Three spin-½ fermions in a double well, in one dimension

Three spin-½ fermions (ħ = m = 1) move in the continuum on the whole line, in the potential v(x) = −5/cosh²((x + 1)/0.75) − 5.5/cosh²((x − 1)/0.75). They have the Rydberg-dressed repulsion w(r) = 0.5/[1 + r⁶]. E is the lowest doublet, and E′ the lowest quartet.

Bounds, including those on v and orbital energies, are rounded outwards (lower ones down, upper ones up). Gaps come from the printed numbers.

Cutting the line at ±6 with Neumann conditions can only lower E, and v ≥ −0.001 outside. With one, two or three particles out there, their repulsion dropped and the rest bounded as below, the energy is at least −7.595 − 0.001 = −7.596, −3.945 − 2 × 0.001 = −3.947 or −3 × 0.001 = −0.003. So a lower bound for |x| < 6 holds on the whole line, up to −7.596.

Inside the cuts, orbitals 1 to 4 have energies of at least −3.945, −3.413, −1.410, −0.420. Dropping w gives E ≥ −2 × 3.945 − 3.413 = −11.303.

A preliminary trial state gives E ≤ −10.75. Bazley's inequality w ≥ P[P(w + c)⁻¹P]⁻¹P − c holds for any projection P and shift c > 0. If P keeps the orbital products with energy under the cutoff −10.75 + 3c, all others stay at or above −10.75, and a finite matrix gives the bound. Projected singly, the pairs in the orbitals (1,1,2), even or odd under exchange, would trade means for harmonic means:
pair | number | ⟨w⟩ | 1/⟨1/(w + 0.5)⟩ − 0.5
(1,1) even | 1 | 0.347 | 0.290
(1,2) odd | 1.5 | 0.157 − 0.101 ≈ 0.056 | 0.042
(1,2) even | 0.5 | 0.157 + 0.101 ≈ 0.258 | 0.191
First order is about −11.303 + 0.347 + 1.5 × 0.056 + 0.5 × 0.258 ≈ −10.743. The cutoff −9.25 keeps three doublets and gives −10.791. The best trial state's main configurations in the first eight orbitals have these uncertified weights.
orbitals | energy | in that matrix's lowest state | in the best trial state
(1,1,2) | −2 × 3.945 − 3.413 = −11.303 | 0.9987 | 0.9960
(1,2,3) | −3.945 − 3.413 − 1.410 = −8.768 | left out | 0.0016
(1,1,3) | −2 × 3.945 − 1.410 = −9.300 | 0.0013 | 0.0014
(1,1,4) | −2 × 3.945 − 0.420 = −8.310 | left out | 0.0003
all others | – | under 0.0005 | 0.0007

Rayleigh–Ritz with walls at ±6 gives upper bounds, and gaps are relative to w's effect, 0.548.
c | cutoff | Neumann states | lower | upper | gap | time
0.5 | −9.25 | 3 | −10.791 | −10.746 | 8.2% | 20 ms
1 | −7.75 | 11 | −10.768 | −10.752 | 2.9% | 30 ms
2 | −4.75 | 53 | −10.7574 | −10.7543 | 0.57% | 30 ms
3 | −1.75 | 179 | −10.75567 | −10.75483 | 0.15% | 50 ms
5 | 4.25 | 759 | −10.75525 | −10.75494 | 0.057% | 0.24 s
So −10.75525 ≤ E ≤ −10.75494. Removing particles in turn (the least spin is lowest, by Lieb–Mattis) leaves two particles in [−7.59480, −7.59478], costing 3.16014 to 3.16047, then one particle in [−3.94473, −3.94472], costing 3.65005 to 3.65008.

The same method encloses the other state.
state | bound without w (inside the cuts) | main orbitals and weight | lower | upper | minus E
lowest quartet | −8.768 | (1,2,3), over 99% | −8.38786 | −8.38767 | [2.36708, 2.36758]

Other repulsions give:
w | E | E′ − E
0.05/[1 + r⁶] | [−11.24646, −11.24644] | [2.51799, 2.51802]
0.125/[1 + r⁶] | [−11.16327, −11.16320] | [2.49291, 2.49301]
0.25/[1 + r⁶] | [−11.02592, −11.02567] | [2.45106, 2.45140]
0.75/[1 + r⁶] | [−10.4908, −10.4891] | [2.28140, 2.28369]